Is there a gap in a qubit chain with the moves 0001 ↔ 0100 and 0110 ↔ 1001 ↔ 1100?

Each site of an infinite chain has the states |0⟩, |1⟩, and H = Σhᵢ, where hᵢ acts on 4 consecutive sites as P₁ + P₂ + P₃, with orthogonal projectors on
P₁: |0001⟩ − 2|0100⟩
P₂: |0110⟩ − |1001⟩ − |1100⟩
P₃: the span of |0010⟩, |0011⟩
Bound Δ, the infimum of the positive spectrum over all finite defects and domain walls between zero-energy states.

All bounds are rounded outwards (lower ones down, upper ones up). The percentage width comes from the printed bounds, as does the percentage after “at least”, which is rounded down.

The moves conserve the count N(1). Up to period 3, the repeating patterns on which no term acts are 0, 1 and 01.

Upper bounds. H maps a finite defect in such patterns only to other shapes and positions of it, and any positive level among these is at least Δ (z is the Bloch phase per step, tried at ±1). A search of hundreds of defects for low levels gave these examples:
- …000 1 000… only hops, in steps of 2. On it 5H = 10 − 2z − 2z⁻¹. At z = 1 this is 6/5.
- …111 00 111… and …111 0110 111… form a closed class, which travels in steps of 1. On it 3H = [[5+z+z⁻¹,−1−z⁻¹], [−1−z,1]]. At z = 1 the lowest level is (4 − √13)/3 ≤ 0.1315.
- …111 000… reaches more than 1000 shapes. Keeping 3, 10, 40, 200, 1000 of them, always adding the narrowest neighbour (widths up to 3, 6, 8, 10, 13), and minimizing ⟨H²⟩/⟨H⟩, which ignores zero modes, gives Δ ≤ 0.471, 0.111, 0.0953, 0.09465, 0.09463.

On 5 sites, h₁+h₂ splits the strings on which it acts into connected classes. Those with the lowest nonzero levels are:
00001 00100: [[1,−2], [−2,9]]/5, characteristic polynomial 5x² − 10x + 1, eigenvalues (5 − 2√5)/5, (5 + 2√5)/5
00010 01000: [[6,−2], [−2,4]]/5, characteristic polynomial 5x² − 10x + 4, eigenvalues (5 − √5)/5, (5 + √5)/5
00011 00110 01001 01100 10010 11000: [[18,0,−6,0,0,0], [0,20,−5,−5,0,0], [−6,−5,17,5,0,0], [0,−5,5,10,−5,−5], [0,0,0,−5,20,5], [0,0,0,−5,5,5]]/15, characteristic polynomial 45x⁶ − 270x⁵ + 619x⁴ − 676x³ + 355x² − 78x + 4, eigenvalues 0.0717, 0.457, 0.705, 1.30, …
00101 (and 1 more with this spectrum): 1
01101 10011 10110 11001 11100: [[1,−1,0,−1,0], [−1,4,0,1,0], [0,0,1,−1,−1], [−1,1,−1,2,1], [0,0,−1,1,1]]/3, eigenvalues 0 (×2), 1/3, 1, 5/3

On 7 sites, h₁+h₂+h₃+h₄ has these lowest classes:
0000001 0000100 0010000: [[1,−2,0], [−2,10,−2], [0,−2,9]]/5, characteristic polynomial 25x³ − 100x² + 101x − 10, eigenvalues 0.111, 1.53, 2.36
the 12 strings connected to 0000011: eigenvalues 0.0932, 0.604, 0.771, 1.07, …
the 18 strings connected to 0000111: eigenvalues 0.0896, 0.148, 0.620, 0.691, …
the 12 strings connected to 0001011: eigenvalues 0.0785, 0.519, 0.601, 0.872, …
the 17 strings connected to 0001111: eigenvalues 0, 0.0681, 0.104, 0.190, 0.402, …
the 10 strings connected to 0110101: characteristic polynomial x(x − 1)²(2025x⁷ − 16200x⁶ + 49500x⁵ − 72480x⁴ + 52101x³ − 16862x² + 2152x − 80), eigenvalues 0, 0.0620, 0.172, 0.388, 1 (×2), …
the 9 strings connected to 0110111: characteristic polynomial x²(x − 1)(81x⁶ − 486x⁵ + 1053x⁴ − 1008x³ + 427x² − 78x + 5), eigenvalues 0 (×2), 0.151, 0.220, 0.389, 1, …
1000001 1000100 1010000: [[1,−2,0], [−2,10,−2], [0,−2,4]]/5, characteristic polynomial 25x³ − 75x² + 46x − 4, eigenvalues 0.104, 0.701, 2.19
1000101 1010001 1010100: [[6,−2,0], [−2,5,−2], [0,−2,4]]/5, eigenvalues 2/5, 1, 8/5

Lower bounds. Let εₘ be the least nonzero level of m consecutive terms with open ends. Terms more than 3 apart commute, so their products are ≥ 0, and ‖h‖ ≤ 1. Squaring the block and adding its translates, as Knabe did, then gives Δ ≥ (mεₘ − 3²)/(m − 3), which no length below makes positive. More flexibly, a semidefinite program makes Σᵢⱼhᵢhⱼ/(m − |i − j|) − γΣhᵢ/m + Y⊗1 − 1⊗Y ≥ 0 on the block, where Y acts on the excited states of m − 1 terms, within each class of strings that they connect. Over all translates Y cancels and only distant products are missing, so H² ≥ γH and Δ ≥ γ.
m | largest matrix | εₘ ≥ | in the class of | unknowns in Y | γ | seconds
4 | 18 | 0.0620 | 0110101 | 146 | fails (≈ −0.24) | 0.08
5 | 36 | 0.0506 | 00011111 | 577 | fails (≈ −0.23) | 0.3
6 | 60 | 0.0503 | 011010111 | 2132 | 0.0920 | 4
7 | 100 | 0.0503 | 0001111111 | 8040 | 0.09419 | 93
8 | 200 | 0.0503 | 01101011111 | – | not run | 0.1

What mattered at m = 6. Each version of that inequality is limited by a worst block state (uncertified), whose products at distance 0, 1, … add up to about the best γ, in units of its energy. With Y = 0 it has ≈0, 41, 12, 10, 30, 7% of its energy on successive terms, whereas Y forces equal shares.
version | % of its energy in the leading parts of h | products by distance | γ
Y = 0 | P₂: 74, P₃: 26, P₁: <1 | 1.000, −0.415, −0.383, −0.634, ≈0, ≈0 | none
no products beyond distance 3 | P₂: 79, P₃: 17, P₁: 4 | 1.0000, −0.6230, −0.1231, −0.2304 | 0.0235
full | P₂: 77, P₃: 16, P₁: 7 | 1.0000, −0.8071, −0.1124, 0.0037, 0.0058, 0.0021 | 0.0920

So 0.09419 ≤ Δ ≤ 0.09463, a width of 0.46% of the upper bound. The level ε₈ ≤ 0.0504, with ≈0, ≈0, <1, 23, 10, 34, 25, 8% of its energy on successive terms, lies at least 46% below Δ: the ends put it inside the bulk gap.